Necessary and sufficient conditions for the well 1/(1 + r)⁶ to bind in two dimensions

In the continuum in two dimensions, H = −∇² − g v(r) (ħ = 1, mass ½), with v(r) = 1/(1 + r)⁶. For angular momenta m = 1, 2, 3, 5, 6, 7 and 15, bound the coupling at which the first bound state appears.

Bounds and their coefficients are rounded outwards (lower bounds down, sufficient couplings up). The table of lower bounds and the errors come from the printed numbers.

With t = ln r and λ = m, a sector binds exactly when some w(t), which stands for the radial function, has ∫(w′² + λ²w²) dt < g∫q w² dt, where q = r²v. Hölder's inequality and the sharp Sobolev inequality on the line then require g^p I(p) ≥ C(2λ)^(2p−1), with I(p) = ∫q^p dt and C = p^p Γ(p)²/((p − 1)^(p−1) Γ(2p)) (Glaser–Martin–Grosse–Thirring). p = 1 is Bargmann's condition.

I(1) = ∫ r/(1 + r)⁶ dr = 1/20 = 0.05, so g ≥ 40λ
I(5/4) = ∫ r^(3/2)/(1 + r)^(15/2) dr = 256/15015 ≈ 0.0170496, so g ≥ 66.987λ^(6/5)
I(3/2) = ∫ r²/(1 + r)⁹ dr = 1/168 ≈ 0.00595238, so g ≥ 77.753λ^(4/3)
I(2) = ∫ r³/(1 + r)¹² dr = 1/1320 ≈ 0.000757576, so g ≥ 83.904λ^(3/2)
I(3) = ∫ r⁵/(1 + r)¹⁸ dr = 1/74256 ≈ 0.0000134669, so g ≥ 81.162λ^(5/3)
I(4) = ∫ r⁷/(1 + r)²⁴ dr = 1/3922512 ≈ 2.54939×10⁻⁷, so g ≥ 76.362λ^(7/4)
I(6) = ∫ r¹¹/(1 + r)³⁶ dr = 1/10013421600 ≈ 9.98660×10⁻¹¹, so g ≥ 69.267λ^(11/6)
p → ∞ is Hardy's bound. q peaks at r ≈ 0.500, where dq/dr = −2r(2r − 1)/(1 + r)⁷ vanishes, and q ≤ 16/729 gives g ≥ 729λ²/16.

The resulting lower bounds on g are:
m | p = 1 | 5/4 | 3/2 | 2 | 3 | 4 | 6 | ∞
1 | 40.0 | 66.9 | 77.7 | 83.90 | 81.1 | 76.3 | 69.2 | 45.5
2 | 80.0 | 153 | 195 | 237 | 257.67 | 256.8 | 246 | 182
3 | 120 | 250 | 336 | 435 | 506 | 522.2 | 519.0 | 410
5 | 200 | 462 | 664 | 938 | 1186 | 1276 | 1324.2 | 1139
6 | 240 | 575 | 847 | 1233 | 1607 | 1756 | 1849 | 1640
7 | 280 | 692 | 1041 | 1553 | 2078 | 2300 | 2453 | 2232
15 | 600 | 1727 | 2876 | 4874 | 7404 | 8730 | 9924 | 10251

Any trial w gives a sufficient coupling, the left side's integral over the right's. Calogero's has a kink at r = R, and the Sobolev optimizers are smooth.
m = 1: min(r/R, R/r) with R = 0.49 gives 2/0.017869, or 112.0. sech(ln(r/0.47)) gives (8/3)/0.0316285, or 84.32.
m = 2: min(r/R, R/r)² with R = 0.49 gives 4/0.010235, or 391. sech²(ln(r/0.48)) gives (32/5)/0.0247082, or 259.03.
m = 3: min(r/R, R/r)³ with R = 0.49 gives 6/0.0070718, or 849. sech³(ln(r/0.49)) gives (384/35)/0.0209073, or 524.8.
m = 5: min(r/R, R/r)⁵ with R = 0.49 gives 10/0.0043326, or 2309. sech⁵(ln(r/0.49)) gives (5120/231)/0.0166696, or 1329.7.
m = 6: min(r/R, R/r)⁶ with R = 0.49 gives 12/0.0036243, or 3311. sech⁸(3 ln(r/0.49)/4) gives (393216/12155)/0.0173298, or 1866.8.
m = 7: min(r/R, R/r)⁷ with R = 0.49 gives 14/0.0031138, or 4497. sech⁸(7 ln(r/0.49)/8) gives (458752/12155)/0.0151230, or 2495.66.
m = 15: min(r/R, R/r)¹⁵ with R = 0.5 gives 30/0.0014610, or 20534. sech⁸(15 ln(r/0.5)/8) gives (196608/2431)/0.00735870, or 10991.

A validated node count gives the true thresholds, and relative errors are measured from the middle of its interval. The table has them for the better upper bound and for the best finite p above. Its last columns share out the latter's loss, unless that is negligible, between the two inequalities, in the true state (uncertified).
m | between | upper bound's error | p | its error | Hölder's share | Sobolev's
1 | 84.160 and 84.161 | 0.19% | 2 | 0.31% | 63% | 37%
2 | 258.465 and 258.466 | 0.22% | 3 | 0.31% | 58% | 42%
3 | 523.66 and 523.67 | 0.22% | 4 | 0.28% | 56% | 44%
5 | 1327.24 and 1327.25 | 0.18% | 6 | 0.23% | 54% | 46%
6 | 1865.67 and 1865.68 | 0.060% | 6 | 0.89% | 53% | 47%
7 | 2495.222 and 2495.223 | 0.018% | 6 | 1.7% | 53% | 47%
15 | 10811.9 and 10812.0 | 1.7% | 6 | 8.2% | 53% | 47%